Matching powers in a factorization for a decic potential in three dimensions

(a) A particle in three dimensions has H = −∇² + V with V = r¹⁰ + 4r⁸ + 2r⁶ − 13r⁴ − 13r² (ħ²/2m = 1). E₀ is its lowest energy with angular momentum ℓ = 1. Choose the factorization so as to cancel as much of V as possible. Does it give E₀ exactly?
(b) As in (a), with V = 9r¹⁰/4 + 6r⁸ + r⁶ − 35r⁴/2 − 13r².
(c) As in (a), with V = 4r¹⁰ + 8r⁸ − 22r⁴ − 13r².

Bounds are rounded outwards (lower ones down, upper ones up). Percentages come from the rounded numbers as printed.

(a) Writing ψ = rYf(r), with Y a spherical harmonic, makes f a radial function in 5 dimensions, with ∇²f = f″ + 4f′/r and weight r⁴.

For real W(r), integrating ‖f′ + Wf‖² by parts gives H = A†A + U, with A = d/dr + W and U = V + div W − W², where div W = W′ + 4W/r (it is enough to treat f that vanish near r = 0). As A†A ≥ 0, E₀ ≥ inf U, and a number lies under U if the difference can be written with no negative term. Take W = ar⁵ + br³ + kr, and cancel the coefficients in U of
  r¹⁰: 1 − a² = 0, take a = 1
  r⁸: 4 − 2ab = 4 − 2b = 0, so b = 2
  r⁶: −2ak − b² + 2 = −2k − 2 = 0, so k = −1

With W = r⁵ + 2r³ − r,
  div W = 9r⁴ + 14r² − 5 and W² = r¹⁰ + 4r⁸ + 2r⁶ − 4r⁴ + r²
  U = −5
is constant. A annihilates χ = exp(−∫W), and χ = e^(−r⁶/6 − r⁴/2 + r²/2) has finite energy. So E₀ = −5 exactly.

For comparison: take f = φ = r^(9/2) e^(−7r²/2), so that f′/φ = 9/(2r) − 7r. Averaging over the normalized φ², ⟨rⁿ⁺²⟩/⟨rⁿ⟩ = (n + 14)/14, so ⟨1/r²⟩ = 7/6, ⟨r²⟩ = 1, ⟨r⁴⟩ = 8/7, ⟨r⁶⟩ = 72/49, ⟨r⁸⟩ = 720/343 and ⟨r¹⁰⟩ = 7920/2401. Then
  kinetic = ⟨49r² − 63 + 81/(4r²)⟩ = 49 − 63 + 189/8 = 77/8
  potential = ⟨r¹⁰ + 4r⁸ + 2r⁶ − 13r⁴ − 13r²⟩ = 7920/2401 + 2880/343 + 144/49 − 104/7 − 13 = −31749/2401
and E₀ ≤ 77/8 − 31749/2401 < −3.59. That is too high by 9.3% of the height above the bottom of the well (15.1).

(b) Take W = ar⁵ + br³ + kr, and cancel the coefficients in U of
  r¹⁰: 9/4 − a² = 0, take a = 3/2
  r⁸: 6 − 2ab = 6 − 3b = 0, so b = 2
  r⁶: −2ak − b² + 1 = −3k − 3 = 0, so k = −1

With W = 3r⁵/2 + 2r³ − r,
  div W = 27r⁴/2 + 14r² − 5 and W² = 9r¹⁰/4 + 6r⁸ + r⁶ − 4r⁴ + r²
  U = −5
is constant. A annihilates χ = exp(−∫W), and χ = e^(−r⁶/4 − r⁴/2 + r²/2) has finite energy. So E₀ = −5 exactly.

For comparison: take f = φ = r^(7/2) e^(−7r²/2), so that f′/φ = 7/(2r) − 7r. Averaging over the normalized φ², ⟨rⁿ⁺²⟩/⟨rⁿ⟩ = (n + 12)/14, so ⟨1/r²⟩ = 7/5, ⟨r²⟩ = 6/7, ⟨r⁴⟩ = 6/7, ⟨r⁶⟩ = 48/49, ⟨r⁸⟩ = 432/343 and ⟨r¹⁰⟩ = 4320/2401. Then
  kinetic = ⟨49r² − 49 + 49/(4r²)⟩ = 42 − 49 + 343/20 = 203/20
  potential = ⟨9r¹⁰/4 + 6r⁸ + r⁶ − 35r⁴/2 − 13r²⟩ = 9720/2401 + 2592/343 + 48/49 − 15 − 78/7 = −32553/2401
and E₀ ≤ 203/20 − 32553/2401 < −3.408. That is too high by 9.5% of the height above the bottom of the well (16.7).

(c) Take W = ar⁵ + br³ + kr, and cancel the coefficients in U of
  r¹⁰: 4 − a² = 0, take a = 2
  r⁸: 8 − 2ab = 8 − 4b = 0, so b = 2
  r⁶: −2ak − b² = −4k − 4 = 0, so k = −1

With W = 2r⁵ + 2r³ − r,
  div W = 18r⁴ + 14r² − 5 and W² = 4r¹⁰ + 8r⁸ − 4r⁴ + r²
  U = −5
is constant. A annihilates χ = exp(−∫W), and χ = e^(−r⁶/3 − r⁴/2 + r²/2) has finite energy. So E₀ = −5 exactly.

For comparison: take f = φ = r^(11/2) e^(−9r²/2), so that f′/φ = 11/(2r) − 9r. Averaging over the normalized φ², ⟨rⁿ⁺²⟩/⟨rⁿ⟩ = (n + 16)/18, so ⟨1/r²⟩ = 9/7, ⟨r²⟩ = 8/9, ⟨r⁴⟩ = 8/9, ⟨r⁸⟩ = 880/729 and ⟨r¹⁰⟩ = 3520/2187. Then
  kinetic = ⟨81r² − 99 + 121/(4r²)⟩ = 72 − 99 + 1089/28 = 333/28
  potential = ⟨4r¹⁰ + 8r⁸ − 22r⁴ − 13r²⟩ = 14080/2187 + 7040/729 − 176/9 − 104/9 = −32840/2187
and E₀ ≤ 333/28 − 32840/2187 < −3.1. That is too high by 10% of the height above the bottom of the well (18.1).